Band bottom of a rhombohedral array of quantum dots with space group R32

A particle in the infinite continuum has H = −∇²/(4π²) + V. The cell is spanned by two unit vectors 120° apart and a perpendicular one of length 2, with extra translations (2/3, 1/3, 1/3) and (1/3, 2/3, 2/3). With centres in fractional coordinates, V = −2 in balls of radius 0.22 centred at (0, 0.6, 0), (1/15, 11/15, 1/3) and (4/15, 1/3, 1/3); and V = 0 elsewhere. Bound its least energy E₀.

Bounds are rounded outwards (lower ones down, upper ones up), and each term in a sum's upper bound is rounded up. Percentage widths come from the printed numbers.

The balls fill f = 9×(4π/3)×0.22³/(2×√3/2) ≈ 0.23176 of the cell. So ⟨V⟩ ≈ −0.46352, its variance is σ² ≈ 0.7122, and −2 ≤ E₀ ≤ −0.463. Wave vectors are listed in the reciprocal basis, so exp(2πi G·r) is periodic for integers G = (h, j, l) with j + l − h divisible by 3, and |G|² = (4/3)[h² + hj + j² + 0.1875l²]. The ground state is periodic, and every wave but the constant has kinetic energy t = |G|² ≥ 19/12. Temple's bound is ⟨V⟩ − σ²/(19/12 − 2 − ⟨V⟩) ≥ −15.7, no better than min V. Capping all those t at 19/12 lowers H to 19/12 + V minus 19/12 times the projector on the constant. So E is a lower bound if 19/12 + V − E is positive, with harmonic mean at least 19/12. At E = −1.09 that mean is 1/(0.23176/(19/12 − 0.91) + 0.76824/(19/12 + 1.09)) ≈ 1.5834.

The Fourier coefficients are V(G) = V f F S, where F = 3(sin x − x cos x)/x³ at x = 2π|G| × radius, and S is the mean of exp(−2πi G·r) over the centres. Let w sum |V(G)|² over a set of equivalent G, so that by Parseval the w total σ². Off the constant, H ≥ t − 2, so by the Schur complement any E below −5/12 with Σ w/(t − 2 − E) ≤ ⟨V⟩ − E is a lower bound. Try E = −0.827, with F and w calculated from unrounded values:

G | count | t | x | F | S | w | w/(t − 1.173) ≤
(1, 0, 1) | 6 | 19/12 | 1.74 | 0.728 | −0.206 | 0.02903 | 0.0708
(0, 0, 3) | 2 | 2.25 | 2.07 | 0.631 | 1 | 0.17114 | 0.1590
(0, 1, 2) | 6 | 7/3 | 2.11 | 0.620 | −0.206 | 0.0210 | 0.0181
(1, 1, 0) | 6 | 4 | 2.76 | 0.417 | −0.436 + 0.709i | 0.15548 | 0.0550
(1, 0, 4) | 6 | 16/3 | 3.19 | 0.289 | −0.206 | 0.00458 | 0.0012
(0, 2, 1) | 6 | 67/12 | 3.27 | 0.268 | 0.539 | 0.0270 | 0.0062
(1, 1, 3) | 12 | 6.25 | 3.46 | 0.216 | −0.436 + 0.709i | 0.08370 | 0.0165
(2, 0, 2) | 6 | 19/3 | 3.48 | 0.210 | 0.539 | 0.0166 | 0.0033

The remaining 0.2037, or 29% of σ², has t ≥ 91/12 and adds at most 0.0318. The total, 0.3619, is under ⟨V⟩ − E ≥ 0.3634, so E₀ ≥ −0.827, which beats −1.09.

In real space, cut out a ball of radius 0.264 around each dot, with a free (Neumann) wall, which can only lower the energy. These don't overlap, and H ≥ 0 between them. At E = −1.228 the radial solution sin(qr)/r has q ≈ 5.521, no node, and u′/u ≈ −2.491 at r = 0.22. The outer solution, with decay rate 6.963 and no slope at the wall, has the lower value −2.495 there. Joined, they make a positive u with Hu ≥ Eu, so E₀ ≥ −1.228, which is no better than −0.827.

Now keep all waves below t = Λ, and write [g] for a function's matrix in them. Schur's bound subtracts ([V²] − [V]²)/(Λ − 2 − E) from [V]. Capping the kinetic energy at Λ replaces [V] by [1/(Λ + V − E)]⁻¹ − Λ + E, since a positive g is at least [1/g]⁻¹. Either way, E is a lower bound if t plus that matrix has no eigenvalue below E.

waves | Λ | Ritz (upper) | Schur | capped | width/(⟨V⟩ − E₀) | time
1 | 19/12 | −0.46 | −1.29 | −1.09 | 302% | 4 ms
15 | 4 | −0.57 | −0.83 | −0.76 | 91% | 5 ms
51 | 91/12 | −0.662 | −0.707 | −0.701 | 19% | 11 ms
155 | 16 | −0.666 | −0.683 | −0.682 | 7.7% | 72 ms
391 | 30.25 | −0.6709 | −0.6759 | −0.6758 | 2.4% | 0.6 s
999 | 667/12 | −0.6718 | −0.6738 | −0.6738 | 0.96% | 11 s

So −0.6738 ≤ E₀ ≤ −0.6718. The table's percentages take ⟨V⟩ − E₀ as 0.20828. From 155 waves on, the width falls about as Λ^−1.7. The Ritz state has kinetic energy 0.24, and 45% of its weight in the balls, which fill 23%.

Second-order perturbation theory has Σw/t ≈ 0.0183 + 0.0761 + 0.0090 + 0.0389 + 0.0009 + 0.0048 + 0.0134 + 0.0026, plus at most 0.0269. Its energy, in [−0.655, −0.627], is provably too high.

At other strengths:

V scaled by | ⟨V⟩ | capped, one wave | E₀ from 391 waves
−1 | 0.464 | 0.218 | [0.3296, 0.3323]
0.25 | −0.116 | −0.149 | [−0.1274, −0.1271]
1 | −0.464 | −1.090 | [−0.6758, −0.6709]
4 | −1.854 | −6.846 | [−5.033, −4.979]